Heat-bath dynamics of sequences of 4 letters with forbidden neighbours

Each site of an infinite chain holds one of a, b, c, d. There may be no string ad, bb, cc, da or dd. A configuration's weight has a factor 2 for each a and 2 for each c. At rate 1 each site is redrawn given all the others. Bound the generator's gap Δ in equilibrium.

All bounds are rounded outwards (lower ones down, upper ones up). The percentage width comes from the printed bounds, as does the percentage after “at least”, which is rounded down.

Minus the generator is H = Σhᵢ, with projectors hᵢ = 1 − (conditional average over site i). In each context, with a dot for that site, the odds of a:b:c:d are
2:1:2:0 in a·a
1:0:1:0 in a·b b·a
2:1:0:0 in a·c c·a
0:1:2:0 in a·d d·a d·d
2:0:2:1 in b·b
2:0:0:1 in b·c c·b
2:1:0:1 in c·c
Elsewhere its value is forced.
The moves connect all fillings of 3 or more sites, so only constants are invariant.

Path coupling gives Δ ≥ κ if a one-site difference between two copies always heals faster, by κ, than it spreads. The same update rule extends to forbidden configurations, so the copies may pass through those. The difference heals at rate 1, and spreads at the total variation by which it shifts a neighbour's law. When the site beyond is a, b, c, d, that is:
difference | either side | worst total
a/b | 1/5, 1/5, 1/3, 1/3 | 2/3
a/c | 2/5, 1/2, 1/4, 2/3 | 4/3
a/d | 2/5, 1/2, 2/3, 0 | 4/3
b/c | 1/2, 2/5, 1/4, 1 | 2
b/d | 1/2, 3/5, 1, 1/3 | 2
c/d | 2/3, 1, 3/4, 2/3 | 2
So κ = 1 − 2 = −1, which fails.

H² is H plus anticommutators, and only nearby ones can be negative. They obey {hᵢ,hⱼ} ≥ −c(hᵢ + hⱼ), with c the largest canonical correlation below 1 between the two sites, given the rest. The leading cases, one for each nonzero value:
context | joint weights | c²
a··a | [[2,1,2,0], [1,0,1,0], [2,1,0,0], [0,0,0,0]] | 225x² − 51x + 1 = 0, x = (17 + 3√21)/150
a··b | [[4,0,4,0], [2,0,2,1], [4,0,0,2], [0,0,0,0]] | 675x² − 204x + 4 = 0, x = 0.281
a··c | [[4,2,0,0], [2,0,0,1], [4,2,0,2], [0,0,0,0]] | 1080x² − 183x + 4 = 0, x = 0.144
a··d | [[0,1,2,0], [0,0,1,0], [0,1,0,0], [0,0,0,0]] | 4/9
b··b | [[2,0,2,0], [0,0,0,0], [2,0,0,1], [0,0,1,0]] | 36x² − 21x + 1 = 0, x = (7 + √33)/24
b··c | [[4,2,0,0], [0,0,0,0], [4,2,0,2], [0,1,0,0]] | (10x − 1)(6x − 1) = 0, x = 1/6
b··d | [[0,2,4,0], [0,0,0,0], [0,2,0,0], [0,1,2,0]] | 4/15
c··d | [[0,2,4,0], [0,0,2,0], [0,0,0,0], [0,1,2,0]] | 1/12
So c ≤ 0.729: H² ≥ (1 − 2c)H has coefficient −0.458 and fails.

The transfer matrix on a, b, c, d is [[2,1,2,0], [2,0,2,1], [2,1,0,1], [0,1,2,0]]. From (x + 2)(x³ − 4x² − 3x + 4) = 0 its top eigenvalue is 4.471, with left vector (1, 0.4591, 0.7763, 0.2763) and right (1, 0.9182, 0.7763, 0.5527). Unrounded, these give P(aa) = 0.205, P(ab) = 0.0943, P(ac) = 0.160, P(ba) = 0.0943, P(bc) = 0.0732, P(bd) = 0.0261, P(ca) = 0.160, P(cb) = 0.0732, P(cd) = 0.0441, P(db) = 0.0261, P(dc) = 0.0441, which add up to 1 before rounding.

Upper bounds. A test function Σₓe^(ikx)uₓ gives Δ ≤ f/S, its Dirichlet form over its variance, per site. Below, [w] is 1 where the string w occurs and 0 elsewhere. For u = [c] − [d] at k = π, f sums probability × rate × |change|² over one direction of each move that contributes: a(c→a)a 0.0919 × 2/5 × 1; a(c→a)b 0.0422 × 1/2 × 1; a(c→b)a 0.0919 × 1/5 × 1; a(c→b)d 0.0254 × 1/3 × 1; b(c→a)a 0.0422 × 1/2 × 1; b(c→a)b 0.0194 × 2/5 × 1; b(d→a)b 0.00969 × 2/5 × 1; b(d→a)c 0.0164 × 2/3 × 1; b(d→c)b 0.00969 × 2/5 × 4; c(d→a)b 0.0164 × 2/3 × 1; c(d→a)c 0.0277 × 1/2 × 1; c(d→b)c 0.0277 × 1/4 × 1; d(c→b)a 0.0254 × 1/3 × 1; d(c→b)d 0.00702 × 1/3 × 1. S is the Fourier sum of the covariances at all distances, and both come from unrounded values. The best few distinct bounds from each length of string, with k the best multiple of π/2 or π/3 for each u:
u | mean | covariance at distance 0, 1, … | k | S | f | Δ ≤
[c] | 0.277 | 0.200, −0.0766, 0.0342 | π | 0.4746 | 0.1283 | 0.271
[a] − [c] | 0.183 | 0.703, −0.147, 0.0932 | π | 1.32 | 0.508 | 0.385
[b] − [c] | −0.0832 | 0.464, −0.153, 0.0540 | π | 0.946 | 0.328 | 0.347
[c] − [d] | 0.207 | 0.304, −0.131, 0.0589 | π | 0.778 | 0.186 | 0.240
[ac] | 0.160 | 0.134, −0.0254, 0.00647 | π | 0.212 | 0.147 | 0.694
[cd] | 0.0441 | 0.0421, −0.00194, 0.00247 | π | 0.05463 | 0.04250 | 0.778
Optimizing u on 2, 3, 4, 5 sites (7, 20, 56, 158 parameters, 0.1 s) gives Δ ≤ 0.231, 0.2193, 0.2185, 0.2183 at k = π.

Lower bounds. Let εₘ be the least nonzero level of m consecutive terms with the worst fixed boundary. Terms more than 1 apart commute, so their products are ≥ 0, and ‖h‖ ≤ 1. Squaring the block and adding its translates, as Knabe did, then gives Δ ≥ (mεₘ − 1)/(m − 1). Gosset and Mozgunov's weights j(m + 1 − j) on the terms give (35/32)(ε₅ − 1/7) at m = 5. A semidefinite program also finds a γ for which H² − γH splits into positive m-term pieces and positive distant products, so Δ ≥ γ.
m | largest matrix | εₘ ≥ | that boundary | Knabe | Gosset–Mozgunov | unknowns in the program | γ | seconds
2 | 7 | 0.2712 | b…b | none | none | 18 | fails (≈ −0.12) | 0.03
3 | 21 | 0.2120 | b…d | none | none | 207 | 0.189 | 0.1
4 | 57 | 0.1949 | d…d | none | none | 1847 | 0.2155 | 2
5 | 163 | 0.2431 | b…d | 0.0538 | 0.109 | – | not run | 0.1

So 0.2155 ≤ Δ ≤ 0.2183, a width of 1.3% of the upper bound. The level ε₅ exceeds Δ by at least 11%.